Anharmonic zero-point energy of HSO

In dimensionless normal coordinates q ∈ ℝ³, without rotational and Coriolis terms, model HSO by H = Σωᵢ(pᵢ² + qᵢ²)/2 + V₃ + V₄ + 1.5Σqᵢ⁶, with pᵢ = −i∂ᵢ. In cm⁻¹, ω₁ = 2401 (S–H stretch), ω₂ = 1091 (bend) and ω₃ = 1015 (O–S stretch), and

V₃ = −276q₁³ + 73q₁²q₃ + 52q₁q₂² − 136q₁q₂q₃ + 69q₁q₃² − 34(q₂³ + q₂²q₃) − 69q₂q₃² − 42q₃³,
V₄ = 40q₁⁴ − 19q₁³q₃ − 47q₁²q₂² + 89q₁²q₂q₃ − 37q₁²q₃² + 2.8q₂⁴ + 14q₂²q₃² + 3.3q₃⁴.

These are the leading terms, rounded, of a fit to B3LYP/def2-TZVPP gradients, and the sextic wall is added by hand. Bound the lowest eigenvalue E. All claims are about this model, not about experiment.

Bounds, including any figure marked "at least", are rounded outwards (lower ones down, upper ones up), and the threshold for t is rounded up. Widths and percentages come from the printed numbers.

The wall is needed. Without it, the potential along q = t(1, 1, 0) is 1746t² − 258t³ − 4.2t⁴, negative beyond t = 6.16, so a wave packet moved out there has arbitrarily low energy.

The harmonic ground state has energy 2253.5, plus ¾(40 + 2.8 + 3.3) + ¼(−47 − 37 + 14) = 17.075 from V₄ and 8.4375 from the wall. So E ≤ 2279.0125. At second order, V₃'s mean slopes lower this by 353.5²/4802 + 85.5²/2182 + 43.5²/2030 = 30.31, and its three-quantum states by 10.26 (7.93 from q₁³). The result, 2238.44, is no bound.

For polynomials Wᵢ(q), ‖(∂ᵢ + Wᵢ)ψ‖² ≥ 0 says that pᵢ² ≥ ∂ᵢWᵢ − Wᵢ². So E ≥ L if the potential plus Σωᵢ(∂ᵢWᵢ − Wᵢ²)/2 − L is a sum of squares. A semidefinite program finds W and a Gram matrix of size 20, which are then made exact and checked. The slack is the distance from L to the best upper bound, 2241.41, relative to the 37.6 by which the harmonic state lies above that.

terms in Wᵢ | coefficients | L | slack | time
linear | 12 | 1669.1 | 1520% | 100 ms
linear, and qᵢ², qᵢ³ | 18 | 2046.5 | 518% | 80 ms
any quadratic (without qᵢ³) | 30 | 1955.5 | 760% | 100 ms
cubic in qᵢ and one other mode | 48 | 2199.7 | 111% | 200 ms
any cubic | 60 | 2235.0 | 17% | 200 ms

Ritz's method gives E ≤ 2249.80 with up to 2 quanta (10 states), 2241.53 with up to 4 quanta (35 states), 2241.42 with up to 6 quanta (84 states) and 2241.41 with up to 14 quanta (680 states).

The last certificate's largest terms are

W₁ ≈ 0.995q₁ − 0.111q₁² − 0.098 + 0.025q₁q₃ − 0.021q₂q₃
W₂ ≈ q₂ − 0.049 − 0.038q₁q₃ − 0.03q₂² + 0.029q₁q₂
W₃ ≈ 1.002q₃ − 0.042q₂q₃ − 0.04q₃² − 0.039q₁q₂ + 0.038q₁q₃

To first order, −276q₁³ calls for 3·(−276)/7203 = −0.11 as the coefficient of q₁² in W₁; the optimum has −0.11. The dual program is a relaxation: it minimizes the energy over moments of q that obey just these inequalities. The next table gives the fall in L when one Wᵢ alone is kept linear, and uncertified moments for linear W / cubic W / the best Ritz state.

mode | loss | ⟨q⟩ | ⟨q²⟩ | ⟨q⁴⟩
1 (2401) | 200 | 0.008 / 0.147 / 0.142 | 0.636 / 0.542 / 0.533 | 9.46 / 0.82 / 0.88
2 (1091) | 18 | 0.140 / 0.078 / 0.076 | 0.804 / 0.509 / 0.505 | 8.44 / 0.78 / 0.76
3 (1015) | 25 | −0.075 / 0.041 / 0.040 | 0.786 / 0.503 / 0.499 | 7.55 / 0.76 / 0.74

Of the first row's slack, the second row (one-mode terms) removes 66%, and the fourth (those and pairs of modes) 93%. For this model of HSO, 2235.0 ≤ E ≤ 2241.41, a width of 0.29% of E. The harmonic value 2253.5 is too high by at least 12, and the second-order one is not excluded. With the wall raised from 1.5, the same methods give [2246, 2259] (width 13) at 4.5 and [2281, 2309] (width 28) at 15.

Gaps and ratios use the printed bounds unless stated. Intermediate decimals and uncertified values are each rounded from full precision, but the second-order result uses the printed terms. The final lower bound is the row 'any cubic', and needs its whole certificate, not just the terms printed.